Is there a gap in a qutrit chain with the moves 01 ↔ 02, 10 ↔ 20 and 21 ↔ 22?

Each site of an infinite chain has the states |0⟩, |1⟩, |2⟩, and H = Σhᵢ, where hᵢ acts on 2 consecutive sites as P₁ + P₂ + P₃ + P₄, with orthogonal projectors on
P₁: |01⟩ − |02⟩
P₂: 3|10⟩ − |20⟩
P₃: 2|21⟩ − |22⟩
P₄: the span of |11⟩, |12⟩
Bound Δ, the infimum of the positive spectrum over all finite defects and domain walls between zero-energy states.

All bounds are rounded outwards (lower ones down, upper ones up). The percentage width comes from the printed bounds, as does the percentage after “at least”, which is rounded down.

The moves conserve the count N(1) + N(2). Up to period 3, the repeating pattern on which no term acts is 0.

Upper bounds. H maps a finite defect in such patterns only to other shapes and positions of it, and any positive level among these is at least Δ. A search of hundreds of defects for low levels gave these examples:
- …000 11 000…, …000 21 000…, …000 12 000… and …000 22 000… form a closed class, which stays in place. On it 10H = [[24,−5,−3,0], [−5,22,0,−7], [−3,0,16,−5], [0,−7,−5,8]]. Here the lowest level is at most 0.3019, a root of 50x³ − 250x² + 326x − 77.
- …000 101 000…, …000 201 000…, …000 102 000… and …000 202 000… form a closed class, which stays in place. On it 5H = [[14,−4,−4,0], [−4,10,0,−4], [−4,0,10,−4], [0,−4,−4,6]]. Here the lowest level is (10 − 4√5)/5 ≤ 0.2112.
- …000 1 000… and …000 2 000… form a closed class, which stays in place. On it 5H = [[7,−4], [−4,3]]. Here the lowest level is (5 − 2√5)/5 ≤ 0.105573.

On 3 sites, h₁+h₂ splits the strings on which it acts into connected classes:
001 002 (and 1 more with this spectrum): [[1,−1], [−1,1]]/2, eigenvalues 0, 1
010 020: [[7,−4], [−4,3]]/5, characteristic polynomial 5x² − 10x + 1, eigenvalues (5 − 2√5)/5, (5 + 2√5)/5
011 012 021 022: [[15,0,−5,0], [0,15,0,−5], [−5,0,13,−4], [0,−5,−4,7]]/10, characteristic polynomial (x − 1)(x − 2)(2x² − 4x + 1), eigenvalues (2 − √2)/2, 1, (2 + √2)/2, 2
101 102 201 202: [[14,−5,−3,0], [−5,14,0,−3], [−3,0,6,−5], [0,−3,−5,6]]/10, eigenvalues 0, 1 (×2), 2
110 120 (and 1 more with this spectrum): [[19,−3], [−3,11]]/10, eigenvalues 1, 2
111 (and 1 more with this spectrum): 2
210 220: [[17,−7], [−7,3]]/10, characteristic polynomial 50x² − 100x + 1, eigenvalues (10 − 7√2)/10, (10 + 7√2)/10
211 212 221 222: [[9,0,−2,0], [0,9,0,−2], [−2,0,5,−2], [0,−2,−2,2]]/5, characteristic polynomial (x − 1)(x − 2)(5x² − 10x + 1), eigenvalues (5 − 2√5)/5, 1, (5 + 2√5)/5, 2

A short certificate, checked exactly, is M = {h₁,h₂} + ΣᵢΣ_P aᵢ(P) Pᵢ ≥ 0, where h = ΣP:
projector | a₁, a₂ | 1 − Σa
P₁ | 0.9, 0.03 | 0.07
P₂, P₄ | 0.01, 0.92 | 0.07
P₃ | 1.09, −0.16 | 0.07
The anticommutators have total weight 1 at distance 1, as in H², and farther terms commute and have products ≥ 0. So the translates of M add up to at most H² − 0.07H, and Δ ≥ 0.07. On each class of connected states on which a term acts, M is
001 002: [[3,−3], [−3,3]]/200, eigenvalues 0, 3/100
010 020: [[1239,−763], [−763,471]]/500, characteristic polynomial 1250x² − 4275x + 7, eigenvalues 0.00164, 3.42
011 012 021 022: [[1185,0,−675,100], [0,1185,100,−525], [−675,100,561,−168], [100,−525,−168,309]]/500, characteristic polynomial (250x² − 705x + 41)(2500x² − 9150x + 2387), eigenvalues 0.0594, 0.283, 2.76, 3.38
100 200: [[9,−3], [−3,1]]/1000, eigenvalues 0, 1/100
101 102 201 202: [[924,−915,−303,300], [−915,924,300,−303], [−303,300,116,−115], [300,−303,−115,116]]/1000, eigenvalues 0, 1/100, 3/100, 51/25
110 120: [[1319,−438], [−438,151]]/500, eigenvalues 1/100, 293/100
111 (and 1 more with this spectrum): 293/100
121 122: [[741,−368], [−368,189]]/500, eigenvalues 1/100, 37/20
210 220: [[1690,−706], [−706,295]]/500, eigenvalues 0.000115, 3.97
211 212 221 222: [[1696,0,−578,80], [0,1696,80,−458], [−578,80,205,−48], [80,−458,−48,133]]/500, characteristic polynomial (12500x² − 45125x + 507)(12500x² − 48125x + 323), eigenvalues 0.00672, 0.0113, 3.60, 3.84

Lower bounds. Let εₘ be the least nonzero level of m consecutive terms with open ends. Terms more than 1 apart commute, so their products are ≥ 0, and ‖h‖ ≤ 1. Squaring the block and adding its translates, as Knabe did, then gives Δ ≥ (mεₘ − 1)/(m − 1), which no length below makes positive. More flexibly, a semidefinite program makes Σᵢⱼhᵢhⱼ/(m − |i − j|) − γΣhᵢ/m + Y⊗1 − 1⊗Y ≥ 0 on the block, where Y acts on the excited states of m − 1 terms, within each class of strings that they connect. Over all translates Y cancels and only distant products are missing, so H² ≥ γH and Δ ≥ γ.
m | largest matrix | εₘ ≥ | in the class of | unknowns in Y | γ | seconds
2 | 4 | 0.0100 | 210 | 5 | 0.0979 | 0.05
3 | 8 | 0.0100 | 2100 | 42 | 0.105572 | 0.1
4 | 16 | 0.0100 | 21000 | – | not run | 0.05
5 | 32 | 0.0100 | 210000 | – | not run | 0.1
6 | 64 | 0.0100 | 2100000 | – | not run | 0.2
7 | 128 | 0.0100 | 21000000 | – | not run | 0.6

What mattered at m = 3. Each version of that inequality is limited by a worst block state (uncertified), whose products at distance 0, 1, … add up to about the best γ, in units of its energy. With Y = 0 it has 50, 50, ≈0% of its energy on successive terms (averaged over degenerate states), whereas Y forces equal shares.
version | % of its energy in the leading parts of h | products by distance | γ
Y = 0 | P₂: 50, P₃: 50 | 1.000, −1.485, ≈0 | none
no products beyond distance 1 | P₁: 50, P₂: 50 | 1.000, −0.894 | 0.105572
full | P₁: 50, P₂: 50 | 1.000, −0.894, ≈0 | 0.105572

So 0.105572 ≤ Δ ≤ 0.105573, a width of under 0.001% of the upper bound. The level ε₇ ≤ 0.0101, with 50, 50, ≈0, ≈0, ≈0, ≈0, ≈0% of its energy on successive terms (averaged over its degenerate states), lies at least 90% below Δ: the ends put it inside the bulk gap.